⁴⁶V in the f7/2–p3/2–p1/2–f5/2 shell model with a contact force, spin 0

⁴⁶V is modelled as three protons and three neutrons outside an inert ⁴⁰Ca core, in the finite basis of the orbits 0f7/2, 1p3/2, 1p1/2 and 0f5/2 at ε = 0, 2.1, 4 and 6.5 MeV. They interact only through the contact force −C b³ δ(r₁ − r₂), for oscillator orbitals of length b, with C = 60 MeV for pairs of isospin 0 and 80 MeV for isospin 1. Bound E, the lowest of the 3,157 levels with spin I = 0.

Bounds are rounded outwards (lower ones down, upper ones up). Gaps come from the printed numbers.

Some diagonal elements of the interaction V, in MeV:
f7/2–f7/2, J = 0…7: −3.89, −1.53, −0.93, −0.72, −0.45, −0.69, −0.23, −1.19
f7/2–p3/2, J = 2…5: −0.56, −0.63, −0.05, −1.10 (T = 0) and −1.13, 0, −0.35, 0 (T = 1)
p3/2–p3/2, J = 0…3: −2.88, −1.30, −0.58, −1.30
Between J = 0 pairs in f7/2, p3/2, p1/2, f5/2, V ≈ [−3.89, −1.55, −1.10, −3.37; −1.55, −2.88, −2.04, −1.34; −1.10, −2.04, −1.44, −0.95; −3.37, −1.34, −0.95, −2.92].

Average over all determinants of protons (f7/2)³, neutrons (f7/2)³. Pair counts times means of the unrounded V, isospin 0 then 1, are 5.0625·(−0.973) + 9.9375·(−0.556) for f7/2–f7/2. With Σε = 0, this centroid, taken without regard to spin, is −10.45.

H is the sum over 15 pairs of V + (ε₁ + ε₂)/5, whose lowest eigenvalues, with their (J, T), are at least −7.398 (0, 1), −5.234 (1, 0), −2.439 (2, 1) and −1.854 (3, 0). So E ≥ 15·(−7.398) ≥ −110.97. By Yang's bound one pair state holds at most 6·36/(2·40) = 27/10 pairs, so filling the multiplets gives E ≥ (81/10)·(−7.398) + (69/10)·(−5.234) ≥ −96.04.

Minimizing ⟨H⟩ over two-body density matrices that obey necessary conditions gives a lower bound. Coupled to good angular momentum, the matrix has 195 entries, with ⟨I²⟩ = 0. D, Q and G require ⟨O†O⟩ ≥ 0 for O = aa, a†a† and a†a, and T1 and T2 require ⟨O†O + OO†⟩ ≥ 0 for a†a†a† and a†a†a, in blocks labelled by the rank and isospin of O. Where a row's optimum clearly violates a block not yet imposed, one is named.
conditions | blocks, largest size | E ≥ | gap | violated eigenvalue | time
D | 14, 8 | −79.92 | 389% | G(1, 0): −0.66 | 70 ms
DQ | 28, 8 | −79.92 | 389% | G(1, 0): −0.66 | 0.1 s
DG | 30, 13 | −31.74 | 50% | T2(3/2, 1/2): −0.052 | 0.2 s
DQG | 44, 13 | −31.74 | 50% | T2(3/2, 1/2): −0.052 | 0.4 s
+T1 | 63, 61 | −31.74 | 50% | T2(3/2, 1/2): −0.052 | 3 s
+T2 | 84, 183 | −27.48 | 20% | – | 43 s
From above, diagonalization (121,440 states, 12 s) gives −24.66. So −27.48 ≤ E ≤ −24.66 MeV, with the lower bound from the +T2 row, whose own certificate isn't printed. Gaps to that upper bound are shares of 14.21 MeV, the trial state's gain below the centroid.

In the trial state, the DQG certificate's squares make up its gap of 7.08 MeV (G 73%, D 27%). Of its 16 G blocks, these matter most. Listed, from unrounded values, are the lowest eigenvalue at the DQ optimum, the MeV lost if the block is dropped, its squares' value in the trial state, and the main transitions in its leading square (where that is well determined).
block | eigenvalue | loss | value | transitions
(0, 1) | −0.22 | 5.4 | 1.57 | 36% f7/2→f7/2, 34% f5/2→f5/2, 20% p3/2→p3/2
(1, 0) | −0.66 | 4.4 | 0.16 | –
(3, 0) | −0.66 | 2.5 | 0.39 | 35% f5/2→f5/2, 34% f7/2→f7/2, 15% f5/2→f7/2
(5, 0) | −0.42 | 2.1 | 0.25 | 38% f7/2→f7/2, 31% f5/2→f7/2, 26% f5/2→f5/2
(1, 1) | −0.39 | 1.7 | 1.32 | 44% f5/2→f7/2, 16% f7/2→f7/2, 11% p3/2→p3/2
(2, 0) | −0.64 | 1.3 | 0.28 | 29% f5/2→p1/2, 29% p3/2→f7/2, 18% p1/2→f5/2
(4, 0) | −0.42 | 0.68 | 0.23 | 40% f5/2→p3/2, 23% p1/2→f7/2, 14% p3/2→f5/2
(3, 1) | −0.11 | 0.14 | 0.77 | 19% f5/2→f7/2, 18% p3/2→p3/2, 18% p1/2→f7/2

The orbits' occupations (uncertified), and the number of pairs in the fullest J = 0 isotriplet:
optimum | f7/2 | p3/2 | p1/2 | f5/2 | pairs
DQ | 3.22 | 1.31 | 0.63 | 0.83 | 10.47
DQG | 4.11 | 0.98 | 0.31 | 0.60 | 2.83
+T1 | 4.11 | 0.98 | 0.31 | 0.60 | 2.83
+T2 | 4.70 | 0.62 | 0.19 | 0.50 | 2.45
diagonalization | 4.84 | 0.56 | 0.15 | 0.45 | 2.51

With ⟨H⟩ ≤ −24.66 added, the last rung proves that the lowest state has, on average, 2.57 to 5.83 nucleons in f7/2, 0.00 to 2.52 in p3/2, 0.00 to 1.12 in p1/2 and 0.01 to 1.51 in f5/2. So f7/2 holds at least 0.17 fewer than the 6 of simple filling.